Lehmann's and Ritz's bounds from two functions for a quartic single well

(a) A particle on the line has H = −d²/dx² + V with V = 2x⁴ + x³ − x/4 (ħ²/2m = 1). E₀ < E₁ < … are its levels. Enclose E₀ and E₁ with 2 × 2 matrices.
(b) As in (a), with V = 2x⁴ + x³ − 2x.

Bounds, including those on roots, are rounded outwards (lower ones down, upper ones up). Percentage gaps come from the rounded numbers as printed.

(a) The harmonic potential V₀ = 4x² + 2x/3 has levels eₙ = 2(2n + 1) − 1/36. Since
  V − V₀ + 7/3 = 2x⁴ + x³ − 4x² − 11x/12 + 7/3 = 2(x² + x/4 − 21/20)² + (3/40)(x + 8/9)² + 373/5400 ≥ 0
min–max gives E₂ ≥ 359/36 − 7/3 = 275/36 > 15/2.

Put K = H − 15/2, and take χ₁ = φ = e^(−5x²/4) and χ₂ = xφ. Then Kχ₁ = (2x⁴ + x³ − 25x²/4 − x/4 − 5)φ and Kχ₂ = (2x⁵ + x⁴ − 25x³/4 − x²/4)φ. Averaging over the normalized φ², x is Gaussian with mean 0 and variance 1/5, so ⟨x⟩ = 0, ⟨x²⟩ = 1/5, ⟨x³⟩ = 0, ⟨x⁴⟩ = 3/25, ⟨x⁵⟩ = 0, ⟨x⁶⟩ = 3/25, ⟨x⁷⟩ = 0, ⟨x⁸⟩ = 21/125, ⟨x⁹⟩ = 0 and ⟨x¹⁰⟩ = 189/625. Then
  A₁₁ = (χ₁, Kχ₁) = ⟨2x⁴ + x³ − 25x²/4 − x/4 − 5⟩ = 6/25 − 5/4 − 5 = −601/100
  A₁₂ = (χ₁, Kχ₂) = ⟨2x⁵ + x⁴ − 25x³/4 − x²/4⟩ = 3/25 − 1/20 = 7/100
  A₂₂ = (χ₂, Kχ₂) = ⟨2x⁶ + x⁵ − 25x⁴/4 − x³/4⟩ = 6/25 − 3/4 = −51/100
  B₁₁ = (Kχ₁, Kχ₁) = ⟨4x⁸ + 4x⁷ − 24x⁶ − 27x⁵/2 + 297x⁴/16 − 55x³/8 + 1001x²/16 + 5x/2 + 25⟩ = 84/125 − 72/25 + 891/400 + 1001/80 + 25 = 9383/250
  B₁₂ = (Kχ₁, Kχ₂) = ⟨4x⁹ + 4x⁸ − 24x⁷ − 27x⁶/2 + 457x⁵/16 − 15x⁴/8 + 501x³/16 + 5x²/4⟩ = 84/125 − 81/50 − 9/40 + 1/4 = −923/1000
  B₂₂ = (Kχ₂, Kχ₂) = ⟨4x¹⁰ + 4x⁹ − 24x⁸ − 27x⁷/2 + 617x⁶/16 + 25x⁵/8 + x⁴/16⟩ = 756/625 − 504/125 + 1851/400 + 3/400 = 9063/5000
and the overlaps are S = [[1, 0], [0, 1/5]]. A is negative definite, with determinant 15301/5000.

Write E = 15/2 − s. Ritz's det(A + sS) = 0 is 1000s² − 8560s + 15301 = 0, with roots of at least 6.017 and 2.542. Lehmann's det(B + sA) = 0 is 15301000s² − 149529130s + 335892871 = 0, with roots of at most 6.274 and 3.5. The latter is Ritz's method for 1/K on the vectors Kχ, and gives lower bounds on E₀ and E₁, since K has no third negative level.

So 1.226 ≤ E₀ ≤ 1.483 and 4.000 ≤ E₁ ≤ 4.958, gaps of 7.6% and 28% of the numerical spacing. The uncertified numerical values are 1.3071 and 4.6815.

(b) The harmonic potential V₀ = 4x² − x has levels eₙ = 2(2n + 1) − 1/16. Since
  V − V₀ + 9/4 = 2x⁴ + x³ − 4x² − x + 9/4 = 2(x² + x/4 − 21/20)² + (3/40)(x + 1/3)² + 11/300 ≥ 0
min–max gives E₂ ≥ 159/16 − 9/4 = 123/16 > 15/2.

Put K = H − 15/2, and take χ₁ = φ = e^(−x²) and χ₂ = xφ. Then Kχ₁ = (2x⁴ + x³ − 4x² − 2x − 11/2)φ and Kχ₂ = (2x⁵ + x⁴ − 4x³ − 2x² − 3x/2)φ. Averaging over the normalized φ², x is Gaussian with mean 0 and variance 1/4, so ⟨x⟩ = 0, ⟨x²⟩ = 1/4, ⟨x³⟩ = 0, ⟨x⁴⟩ = 3/16, ⟨x⁵⟩ = 0, ⟨x⁶⟩ = 15/64, ⟨x⁷⟩ = 0, ⟨x⁸⟩ = 105/256, ⟨x⁹⟩ = 0 and ⟨x¹⁰⟩ = 945/1024. Then
  A₁₁ = (χ₁, Kχ₁) = ⟨2x⁴ + x³ − 4x² − 2x − 11/2⟩ = 3/8 − 1 − 11/2 = −49/8
  A₁₂ = (χ₁, Kχ₂) = ⟨2x⁵ + x⁴ − 4x³ − 2x² − 3x/2⟩ = 3/16 − 1/2 = −5/16
  A₂₂ = (χ₂, Kχ₂) = ⟨2x⁶ + x⁵ − 4x⁴ − 2x³ − 3x²/2⟩ = 15/32 − 3/4 − 3/8 = −21/32
  B₁₁ = (Kχ₁, Kχ₁) = ⟨4x⁸ + 4x⁷ − 15x⁶ − 16x⁵ − 10x⁴ + 5x³ + 48x² + 22x + 121/4⟩ = 105/64 − 225/64 − 15/8 + 12 + 121/4 = 77/2
  B₁₂ = (Kχ₁, Kχ₂) = ⟨4x⁹ + 4x⁸ − 15x⁷ − 16x⁶ − 2x⁵ + 9x⁴ + 32x³ + 14x² + 33x/4⟩ = 105/64 − 15/4 + 27/16 + 7/2 = 197/64
  B₂₂ = (Kχ₂, Kχ₂) = ⟨4x¹⁰ + 4x⁹ − 15x⁸ − 16x⁷ + 6x⁶ + 13x⁵ + 16x⁴ + 6x³ + 9x²/4⟩ = 945/256 − 1575/256 + 45/32 + 3 + 9/16 = 321/128
and the overlaps are S = [[1, 0], [0, 1/4]]. A is negative definite, with determinant 251/64.

Write E = 15/2 − s. Ritz's det(A + sS) = 0 is 16s² − 140s + 251 = 0, with roots of at least 6.233 and 2.516. Lehmann's det(B + sA) = 0 is 16064s² − 158524s + 356663 = 0, with roots of at most 6.399 and 3.471.

So 1.101 ≤ E₀ ≤ 1.267 and 4.029 ≤ E₁ ≤ 4.984, gaps of 4.5% and 26% of the numerical spacing. The uncertified numerical values are 1.2036 and 4.8592.